Is there a gap in a qubit chain with the moves 010 ↔ 011 ↔ 110 and 100 ↔ 111?

Each site of an infinite chain has the states |0⟩, |1⟩, and H = Σhᵢ, where hᵢ acts on 3 consecutive sites as P₁ + P₂ + P₃, with orthogonal projectors on
P₁: |010⟩ + |011⟩ + |110⟩
P₂: |100⟩ − |111⟩
P₃: |101⟩
Bound Δ, the infimum of the positive spectrum over all finite defects and domain walls between zero-energy states.

All bounds are rounded outwards (lower ones down, upper ones up). The percentage width comes from the printed bounds, as does the percentage after “at least”, which is rounded down.

Up to period 3, the repeating pattern on which no term acts is 0.

Upper bounds. H maps a finite defect in such patterns only to other shapes and positions of it, and any positive level among these is at least Δ (z is the Bloch phase per step, tried at ±1). A search of hundreds of defects for low levels gave this example:
- …000 1 000… reaches more than 1000 shapes. Keeping 3, 10, 40, 200, 1000 of them, always adding the narrowest neighbour (widths up to 3, 5, 7, 9, 11), and minimizing ⟨H²⟩/⟨H⟩, which ignores zero modes, gives Δ ≤ 0.666, 0.335, 0.270, 0.255, 0.253, the last at z = 1.

On 4 sites, h₁+h₂ splits the strings on which it acts into connected classes:
the 10 strings connected to 0010: characteristic polynomial x²(x − 1)²(216x⁶ − 1296x⁵ + 2910x⁴ − 3000x³ + 1394x² − 244x + 9), eigenvalues 0 (×2), 0.0494, 0.283, 0.669, 1 (×2), …
1000 1010 1011 1110: [[3,0,0,−3], [0,8,2,2], [0,2,8,2], [−3,2,2,5]]/6, characteristic polynomial (x − 1)²(6x² − 12x + 1), eigenvalues (6 − √30)/6, 1 (×2), (6 + √30)/6

On 5 sites, h₁+h₂+h₃ has these classes:
the 30 strings connected to 00010: eigenvalues 0, 0.0335, 0.0608, 0.121, 0.144, …

Lower bounds. Let εₘ be the least nonzero level of m consecutive terms with open ends. Terms more than 2 apart commute, so their products are ≥ 0, and ‖h‖ ≤ 1. Squaring the block and adding its translates, as Knabe did, then gives Δ ≥ (mεₘ − 2²)/(m − 2), which no length below makes positive. More flexibly, a semidefinite program makes Σᵢⱼhᵢhⱼ/(m − |i − j|) − γΣhᵢ/m + Y⊗1 − 1⊗Y ≥ 0 on the block, where Y acts on the excited states of m − 1 terms, within each class of strings that they connect. Over all translates Y cancels and only distant products are missing, so H² ≥ γH and Δ ≥ γ.
m | largest matrix | εₘ ≥ | in the class of | unknowns in Y | γ | seconds
3 | 30 | 0.0335 | 00010 | 46 | fails (≈ −0.67) | 0.02
4 | 62 | 0.0340 | 000010 | 435 | 0.0819 | 0.1
5 | 126 | 0.0340 | 0000010 | 1891 | 0.203 | 3
6 | 254 | 0.0340 | 00000010 | 7875 | 0.233 | 86

What mattered at m = 5. Each version of that inequality is limited by a worst block state (uncertified), whose products at distance 0, 1, … add up to about the best γ, in units of its energy. With Y = 0 it has <1, 2, 23, 36, 39% of its energy on successive terms, whereas Y forces equal shares.
version | % of its energy in the leading parts of h | products by distance | γ
Y = 0 | P₁: 51, P₃: 28, P₂: 21 | 1.000, −0.880, −0.406, 0.021, 0.001 | none
no products beyond distance 2 | P₁: 44, P₂: 34, P₃: 22 | 1.000, −0.483, −0.647 | none
full | P₂: 49, P₁: 37, P₃: 14 | 1.000, −0.653, −0.274, 0.100, 0.031 | 0.203

So 0.233 ≤ Δ ≤ 0.253, a width of 7.9% of the upper bound. The level ε₆ ≤ 0.0341, with ≈0, ≈0, <1, 9, 46, 45% of its energy on successive terms, lies at least 85% below Δ: the ends put it inside the bulk gap.